Bound states of a network with four attractive vertices and two leads

The wires are AB, AC, BE, CD, CF, DF, EG, FH, FI, FL, IJ, IL, JK of length 1. Half-infinite leads start at D and L. A continuous ψ has the energy ∫ψ′² + Σαψ(vertex)², with α = −1 at A and B; α = −1/2 at H and J; α = 0 at C, F, K and L; α = 1 at D, E, G and I. Count the levels λ = −κ² below the continuum, and bound them.

Bounds on λ and κ are rounded outwards (lower ones down, upper ones up), and for the supersolution κ coth κℓ is rounded down and κ/sinh κℓ up. Percentages and factors come from the printed bounds, and are rounded up.

For given vertex values, named after the vertices, the least energy is approached with ψ linear on the wires and nearly constant on the leads:

A² + B² + 3C² + 3D² + 3E² + 5F² + 2G² + H²/2 + 4I² + 3J²/2 + K² + 2L² − 2AB − 2AC − 2BE − 2CD − 2CF − 2DF − 2EG − 2FH − 2FI − 2FL − 2IJ − 2IL − 2JK
= 2(G − E/2)² + (5/2)(E − 2B/5)² + (3/5)(B − 5A/3)² − (2/3)(A + 3C/2)² + (1/2)(H − 2F)² + (K − J)² + (1/2)(J − 2I)² + (9/2)(C − 2D/9 − 2F/9)² + (25/9)(D − 11F/25)² + (56/25)(F − 25I/56 − 25L/56)² + (87/56)(I − 27L/29)² + (6/29)L².

With one negative square, there is exactly one negative level.

Cutting every wire at its midpoint lowers all levels, and forcing ψ = 0 at a vertex's neighbours raises the lowest. Either way, each attractive vertex is left at the centre of a star, whose κ solves one equation.

vertex | cut star | pinned star
A, B | κ[2 tanh(κ/2)] = 1, κ ≤ 1.044 | unbound: Σ1/ℓ = 2 ≥ 1
H | κ[tanh(κ/2)] = 1/2, κ ≤ 1.044 | unbound: Σ1/ℓ = 1 ≥ 1/2
J | κ[2 tanh(κ/2)] = 1/2, κ ≤ 0.723 | unbound: Σ1/ℓ = 2 ≥ 1/2

So λ₁ ≥ −1.09. No pinned star binds, though the network does.

For given vertex values, the least energy plus κ²∫ψ² is a quadratic form. Its matrix Q has the diagonal α + κ×(leads) + Σκ coth κℓ and the off-diagonals −κ/sinh κℓ. At κ = 0.64, (κ coth κℓ, κ/sinh κℓ) is (1.132, 0.935) for ℓ = 1. Rounded down and applied to (54, 54, 19, 7, 18, 8, 8, 12, 4, 5, 5, 4), Q gives

A: 1.264×54 − 0.935×(54 + 19) = 0.001
B: 1.264×54 − 0.935×(54 + 18) = 0.936
C: 3.396×19 − 0.935×(54 + 7 + 8) = 0.009
D: 3.904×7 − 0.935×(19 + 8) = 2.083
E: 3.264×18 − 0.935×(54 + 8) = 0.782
F: 5.660×8 − 0.935×(19 + 7 + 12 + 4 + 4) = 2.27
G: 2.132×8 − 0.935×18 = 0.226
H: 0.632×12 − 0.935×8 = 0.104
I: 4.396×4 − 0.935×(8 + 5 + 4) = 1.689
J: 1.764×5 − 0.935×(4 + 5) = 0.405
K: 1.132×5 − 0.935×5 = 0.985
L: 2.904×4 − 0.935×(8 + 4) = 0.396

Such a positive vector with no negative row (a supersolution) makes Q positive semidefinite, so λ₁ ≥ −0.4096. In general Q has one negative pivot for each level below −κ². Take the pivots from A to L.

At κ = 0.625 they are 1.25, 0.553, 1.79, 3.39, 0.756, 3.50, 0.618, 0.235, 3.34, 1.49, 0.537, 0.216, and at 0.624 the negative one is L's −0.77, so −0.3907 ≤ λ₁ ≤ −0.3893.

Against that upper bound, κ² of the deepest cut star overstates the binding energy by at most a factor of 2.8, and the supersolution, with κ set just above the numerical ground state's, overstates it by at most 5.3%.

With R the inverse of the zero-energy form's matrix, changing one α by −1/Rᵥᵥ makes that form singular, and a level passes through zero.

vertex | α | Rᵥᵥ | the count becomes
A | −1 | 0 | 1 for every α
B | −1 | 5/3 | 2 for α < −8/5
C | 0 | 2/3 | 2 for α < −3/2
D | 1 | 7/6 | 2 for α < 1/7 ≈ 0.143
E | 1 | 2/3 | 2 for α < −1/2
F | 0 | 25/6 | 2 for α < −6/25 ≈ −0.240
G | 1 | 2/3 | 2 for α < −1/2
H | −1/2 | 56/3 | 2 for α < −31/56 ≈ −0.554
I | 1 | 29/6 | 2 for α < 23/29 ≈ 0.793
J | −1/2 | 64/3 | 2 for α < −35/64 ≈ −0.547
K | 0 | 67/3 | 2 for α < −3/67 ≈ −0.0448
L | 0 | 29/6 | 2 for α < −6/29 ≈ −0.207